CO¹³⁺ at a bond length of 0.3: a moment bootstrap for the energy, and which identities to add

An electron moves around two fixed nuclei on the z axis: A, of charge 8, at z = −0.15, and B, of charge 6, at z = 0.15. Its distances are a from A and b from B. E is the ground-state energy. In atomic units, without the constant Coulomb energy between A and B,
  H = −∇²/2 + V, with V = −8/a − 6/b.
A large variational calculation gives E ≈ −54.2725 (computed), and the continuum starts at 0. The task is to prove a lower bound without a basis set.

Use the prolate spheroidal coordinates λ = 10(a + b)/3 and μ = 10(a − b)/3, and let p = λ² − μ², so that λ ≥ 1, −1 ≤ μ ≤ 1 and V = 40μ/(3p) − 280λ/(3p). The lowest state is unique and has no nodes, so it is a function of λ and μ. With Δ = ∇²,
  |∇λ|² = 400(λ² − 1)/(9p), |∇μ|² = 400(1 − μ²)/(9p), ∇λ·∇μ = 0, Δλ = 800λ/(9p), Δμ = −800μ/(9p).

Let ψ be the lowest state, ⟨X⟩ the mean of X with weight |ψ|², and g = ∇ ln ψ. For any function f, ⟨f(H − E)⟩ = 0, which after integrating by parts reads
  ⟨f|g|²/2 + f(V − E) − Δf/4⟩ = 0.
For any vector field Y, integrating by parts gives
  ⟨Y·g + div Y/2⟩ = 0,
where div(h∇v) = ∇h·∇v + hΔv. Here Y and ∇f must stay bounded near the charges, have no jumps, and grow at most like a power, so that no boundary term is left. The bootstrap keeps a few of these identities, forgets that they come from a wave function, and allows any probability distribution of the configuration and of g that satisfies them. The bound is the lowest energy of any allowed distribution. An identity that this distribution already satisfies can't improve it alone. One that it violates may not either, if other distributions tie with it. To prove a bound, add the identities with multipliers, so that f and Y become sums. Completing the square in g gives
  ⟨f(V − E) − Δf/4 + div Y/2 − |Y|²/(2f)⟩ ≤ 0, provided that f ≥ 0.
So if the function in these brackets is nowhere negative with E₀ in place of E, then (E − E₀)⟨f⟩ ≥ 0, and E ≥ E₀. “Proved” means that this was verified rigorously for all configurations by Bernstein subdivision. Proved bounds are rounded down, and the gaps and their percentages come from the bounds and E as printed. Limits are for ε → 0⁺, and a vanishing probability can still add to a mean that is large there. The distributions are rounded, so they meet even the kept identities only to within about 3% of their terms.

Each round scans a list of 21 simple identities for single additions, taking each f with its matching Y. It also looks for groups, by adding all the identities up to some degree and, if they gain, dropping the least useful in turn. It sets aside additions that gain too little, are numerically doubtful, or would bring more than 6 new identities or 17 in all. Of the rest it keeps the one with the largest estimate of ln(old gap/new gap)/(n + 1), even if another has a better bound. Here n is the number of identities added, and the gap is to the computed E. Any other additions shown are picked afterwards, and only if their bounds are worse and don't nearly tie. The tests on the distributions also come afterwards, and play no part in the choice.

Start with (1) and (2):
  (1) f = 1: ⟨|g|²⟩/2 + 40⟨μ/p⟩/3 − 280⟨λ/p⟩/3 − E = 0.
  (2) Y = ∇λ: ⟨∇λ·g⟩ + 400⟨λ/p⟩/9 = 0.
With f = 1 and Y = 2.4∇λ, E ≥ −128 is proved, which leaves a gap of 74 to the computed E.
The allowed distribution with the lowest energy is about this one (computed), which no wave function has:
  probability 1 at λ = 1/ε + 1, μ = 0 (far away, in the midplane), with g = −2.4∇λ
  probability 4.8ε at λ = 1, μ = ε − 1 (at A), with g = −2.4∇λ

Round 1. Some of the candidate identities, tested on this distribution with E = −128:
  (3) f = λ: ⟨λ|g|²⟩/2 − 200⟨λ/p⟩/9 − 280⟨λ²/p⟩/3 + 40⟨λμ/p⟩/3 − E⟨λ⟩ = 0.
    Here the left side tends to +∞.
  (4) Y = λ∇λ: ⟨λ∇λ·g⟩ + 200⟨λ²/p⟩/3 − 200⟨1/p⟩/9 = 0.
    Here the left side tends to −∞.
  (5) Y = ∇μ: ⟨∇μ·g⟩ − 400⟨μ/p⟩/9 = 0.
    Here the left side is 0 + 107 ≈ 107.
  (6) Y = μ∇λ: ⟨μ∇λ·g⟩ + 400⟨λμ/p⟩/9 = 0.
    Here the left side is 0 − 107 ≈ −107.
  (7) Y = μ∇μ: ⟨μ∇μ·g⟩ + 200⟨1/p⟩/9 − 200⟨μ²/p⟩/3 = 0.
    Here the left side is 0 + 53 − 160 ≈ −107.
Adding identities to those kept so far would give (computed):
  (3) and (4): E ≥ −123
  (5): E ≥ −98
  (6): no gain (meaning under about 1% of what is left to gain)
  (7): E ≥ −61
Keep (7). With f = 1 and Y = 1.53∇λ − μ∇μ, E ≥ −61.3 is proved, which leaves a gap of 7.0.
The allowed distribution with the lowest energy is about this one (computed), which no wave function has:
  probability 1 at λ = 1.38, μ = −0.71 (0.10 from A), with g = −1.53∇λ − 0.71∇μ

Round 2. Some of the candidate identities, tested on this distribution with E = −61.3:
  (8) Y = μ²∇μ: ⟨μ²∇μ·g⟩ + 400⟨μ/p⟩/9 − 800⟨μ³/p⟩/9 = 0.
    Here the left side is −5.6 − 22.5 + 22.7 ≈ −5.4.
  (9) f = μ: ⟨μ|g|²⟩/2 + 200⟨μ/p⟩/9 − 280⟨λμ/p⟩/3 + 40⟨μ²/p⟩/3 − E⟨μ⟩ = 0.
    Here the left side is −26.7 − 11.3 + 65.3 + 4.8 − 43.5 ≈ −11.4.
  (6) as above.
    Here the left side is 31.2 − 31.1 ≈ 0.1.
  (5) as above.
    Here the left side is −11.2 + 22.5 ≈ 11.3.
  (3) as above.
    Here the left side is 52 − 22 − 127 − 9 + 85 ≈ −21.
  (4) as above.
    Here the left side is −60.6 + 90.7 − 15.9 ≈ 14.2.
Adding identities to those kept so far would give (computed):
  (8): E ≥ −59.1
  (6) and (9): E ≥ −58.2
  (5): E ≥ −57.4
  (3) and (4): E ≥ −60.9
Keep (5). With f = 1 and Y = 1.45∇λ + (0.38 − 0.76μ)∇μ, E ≥ −57.5 is proved, which leaves a gap of 3.2.
The allowed distribution with the lowest energy is about this one (computed), which no wave function has:
  probability 0.904 at λ = 1.4, μ = −0.66 (0.11 from A), with g = −1.45∇λ − 0.882∇μ
  probability 0.096 at λ = 1.4, μ = 1 (on the axis, 0.060 from B), with g = −1.45∇λ + 0.38∇μ

Round 3. Some of the candidate identities, tested on this distribution with E = −57.5:
  (8) as above.
    Here the left side is −5.7 − 13.0 + 6.3 ≈ −12.4.
  (3) as above.
    Here the left side is 52 − 22 − 127 − 5 + 81 ≈ −21.
  (4) as above.
    Here the left side is −60.0 + 90.6 − 15.4 ≈ 15.2.
  (10) Y = λ∇μ: ⟨λ∇μ·g⟩ − 400⟨λμ/p⟩/9 = 0.
    Here the left side is −18.4 + 18.1 ≈ −0.3.
  (6) as above.
    Here the left side is 18.0 − 18.1 ≈ −0.1.
Adding identities to those kept so far would give (computed):
  (8): E ≥ −55.7
  (3) and (4): E ≥ −57.2
  (10): no gain
  (6): no gain
Keep (8). With f = 1 and Y = 1.42∇λ + (0.42 − 0.82μ − 0.22μ²)∇μ, E ≥ −55.68 is proved, which leaves a gap of 1.4.
One more round was tried, but did not end in a better proved bound.

With 5 identities, the gap is 1.9% of the first one, and 2.6% of the binding energy.